Free energy of the general five-state clock model on the kagome lattice

The infinite kagome lattice has sites A, B and C in each cell (x,y). The bonds are A–B, A–B(−1,0), A–C, A–C(0,−1), B–C, B–C(1,−1) and their translates, where a bare letter means cell 0. Each site has an arrow at 0 to 4 times 72°. δᵢⱼ is 1 for parallel arrows, aᵢⱼ is 1 for arrows 72° apart, and both are otherwise 0. The Boltzmann weight has a factor (2/3)^δᵢⱼ · 3^aᵢⱼ for each bond. Z sums these weights on a box of N sites with free boundaries. Bound p = lim (ln Z)/N, which is −βf per site.

Bounds are rounded outwards (lower ones down, upper ones up). Gaps and percentages come from the printed numbers.

The best product state found is uniform. By Gibbs–Bogoliubov, p is at least any state's entropy plus its mean log weight, here ln 5 + (2/5) ln(2/3) + (4/5) ln 3, so p ≥ 2.3261.

Order the sites by y, then x, then letter, and write the weight as a product of one factor W per site, which depends on that site and on a few earlier ones, its shield. Summing over the last site turns its W into a number R(shield), and so on backwards, so each site multiplies Z by between min R and max R. Moving a positive factor from some sites in one W to their translates in another leaves p unchanged, and can make R more even. Each site is numbered 0, and its shield 1, 2, … is the first k of its list.
A: B(−1,0), C(0,−1), C(1,−1), C(−1,0), C(2,−1), C(−2,0)
B: A, C(1,−1), C(2,−1), C(−1,0), C(3,−1), C(−2,0)
C: B, A, C(−1,0), C(2,−1), C(−2,0), C(1,−1)
Shield states are listed up to rotations and reflections of all the spins together.

With nothing moved, only the sites that interact with site 0 matter.
A: W = (2/3)^(δ₀₁ + δ₀₂) · 3^(a₀₁ + a₀₂), so R(00) = 4/9 + 2×9 + 2 = 184/9, R(01) = 2×2 + 2×3 + 1 = 11, R(02) = 2×2/3 + 9 + 2×3 = 49/3.
B: W = (2/3)^(δ₀₁ + δ₀₂) · 3^(a₀₁ + a₀₂), so R(00) = 4/9 + 2×9 + 2 = 184/9, R(01) = 2×2 + 2×3 + 1 = 11, R(02) = 2×2/3 + 9 + 2×3 = 49/3.
C: W = (2/3)^(δ₀₁ + δ₀₂) · 3^(a₀₁ + a₀₂), so R(00) = 4/9 + 2×9 + 2 = 184/9, R(01) = 2×2 + 2×3 + 1 = 11, R(02) = 2×2/3 + 9 + 2×3 = 49/3.
Hence 11 × 11 × 11 ≤ e^(3p) ≤ 184/9 × 184/9 × 184/9, and 2.397 ≤ p ≤ 3.018.

At k = 2, move factors from 1,2 of A to 0,2 of B and 1,2 of C to 0,1 of B.
A: W = (2/3)^(−a₁₂ + δ₀₁ + δ₀₂) · 3^(a₀₁ + a₀₂) · (4/5)^δ₁₂, so R(00) = 16/45 + 2×36/5 + 2×4/5 = 736/45, R(01) = 2×3 + 2×9/2 + 3/2 = 33/2, R(02) = 2×2/3 + 9 + 2×3 = 49/3.
B: W = (2/3)^(a₀₁ + a₀₂ + δ₀₁ + δ₀₂) · 3^(a₀₁ + a₀₂) · (5/4)^(δ₀₁ + δ₀₂), so R(00) = 25/36 + 2×4 + 2 = 385/36, R(01) = 2×5/3 + 2×2 + 1 = 25/3, R(02) = 2×5/6 + 4 + 2×2 = 29/3.
C: W = (2/3)^(−a₁₂ + δ₀₁ + δ₀₂) · 3^(a₀₁ + a₀₂) · (4/5)^δ₁₂, so R(00) = 16/45 + 2×36/5 + 2×4/5 = 736/45, R(01) = 2×3 + 2×9/2 + 3/2 = 33/2, R(02) = 2×2/3 + 9 + 2×3 = 49/3.
Hence 49/3 × 25/3 × 49/3 ≤ e^(3p) ≤ 33/2 × 385/36 × 33/2, and 2.568 ≤ p ≤ 2.659.

At k = 3, move factors from 1,2 of A to 0,2 of B; 1,2 of B to 0,3 of A; 1,2 of C to 0,1 of B and 1,3 of A to 0,3 of B.
A: W = (2/3)^(δ₀₁ + δ₀₂) · 3^(a₀₁ + a₀₂) · (9/11)^δ₁₂ · (19/17)^δ₀₃ · (91/61)^a₁₂ · (47/50)^a₁₃ · (48/55)^a₀₃, so R(000) = 14.90, R(001) = 0.30 + 7.74 + 0.67 + 0.77 + 6.92 = 16.40, R(002) = 15.78, R(010) = 15.81, R(011) = 2.45 + 3.13 + 3.67 + 1.40 + 4.21 = 14.86, R(012) = 16.37, R(013) = 15.45, R(014) = 15.38, R(020) = R(022) = 14.88, R(021) = 16.19, R(023) = 16.22, R(024) = 15.25.
B: W = (2/3)^(δ₀₁ + δ₀₂) · 3^(a₀₁ + a₀₂) · (11/9)^δ₀₂ · (17/19)^δ₁₂ · (109/87)^δ₀₁ · (61/91)^a₀₂ · (50/47)^a₀₃ · (55/48)^a₁₂ · (31/46)^a₀₁, so R(000) = 0.609 + 2×3.870 + 2×0.895 ≈ 10.14, R(001) = 0.6478 + 2×3.6377 + 0.9518 + 0.8947 ≈ 9.770, R(002) = 9.963, R(010) = 9.847, R(011) = 9.849, R(012) = 9.772, R(013) = 9.874, R(014) = 9.775, R(020) = 10.14, R(021) = 9.854, R(022) = 10.14, R(023) = 9.930, R(024) = 9.930.
C: W = (2/3)^(δ₀₁ + δ₀₂) · 3^(a₀₁ + a₀₂) · (87/109)^δ₁₂ · (46/31)^a₁₂, so R(000) = R(001) = R(002) = 116/327 + 2×783/109 + 2×87/109 = 5336/327, R(020) = R(021) = R(022) = R(023) = R(024) = 2×2/3 + 9 + 2×3 = 49/3, and otherwise R = 506/31.
Hence, rounding outwards, 14.86 × 9.769 × 5336/327 ≤ e^(3p) ≤ 16.40 × 10.14 × 49/3, and 2.590 ≤ p ≤ 2.636.

Next, arbitrary moved factors are optimized for each side separately, the lower one by a local search. The upper bound is then the Markov entropy decomposition, which replaces the entropy per site by that of a site given its shield. Gaps are relative to Δ = p − 2.3261, the gain over uniformly random states, which is 0.285 at the midpoint of the best bounds.
k | shield states | p ≥ | p ≤ | gap/Δ | time
2 | 9 | 2.572 | 2.658 | 30% | 0.09 s
3 | 39 | 2.602 | 2.618 | 5.6% | 0.09 s
4 | 189 | 2.6065 | 2.6155 | 3.2% | 0.1 s
5 | 939 | 2.6093 | 2.6127 | 1.2% | 0.4 s
6 | 4,689 | 2.61076 | 2.61162 | 0.30% | 36 s

Adding C(1,−1) for A, C(2,−1) for B and C(−1,0) for C at k = 3 divides the gap by 5.4, while adding C(−1,0) for A, C(−1,0) for B and C(2,−1) for C at k = 4 removes 44% of it. The Bethe approximation, 2.7095, lies 34% of Δ above the best upper bound. At k = 4, the upper bound is 3.018 with nothing moved, no better with one-site factors, 2.6162 with pairs and 2.6155 with triples, as with all factors.

The local distribution that attains the k = 6 upper bound has, uncertified, ⟨δᵢⱼ⟩ = 0.121 and ⟨aᵢⱼ⟩ = 0.589, against 0.200 and 0.400 in the product state. With the weight 3^(aᵢⱼ) changed to w^(aᵢⱼ), w = 20/7 gives p ≤ 2.55440 and w = 63/20 gives p ≤ 2.66924. As p is convex in ln w, with slope 2⟨aᵢⱼ⟩, chords to p ≥ 2.61076 prove 0.577 ≤ ⟨aᵢⱼ⟩ ≤ 0.600, averaged over bonds.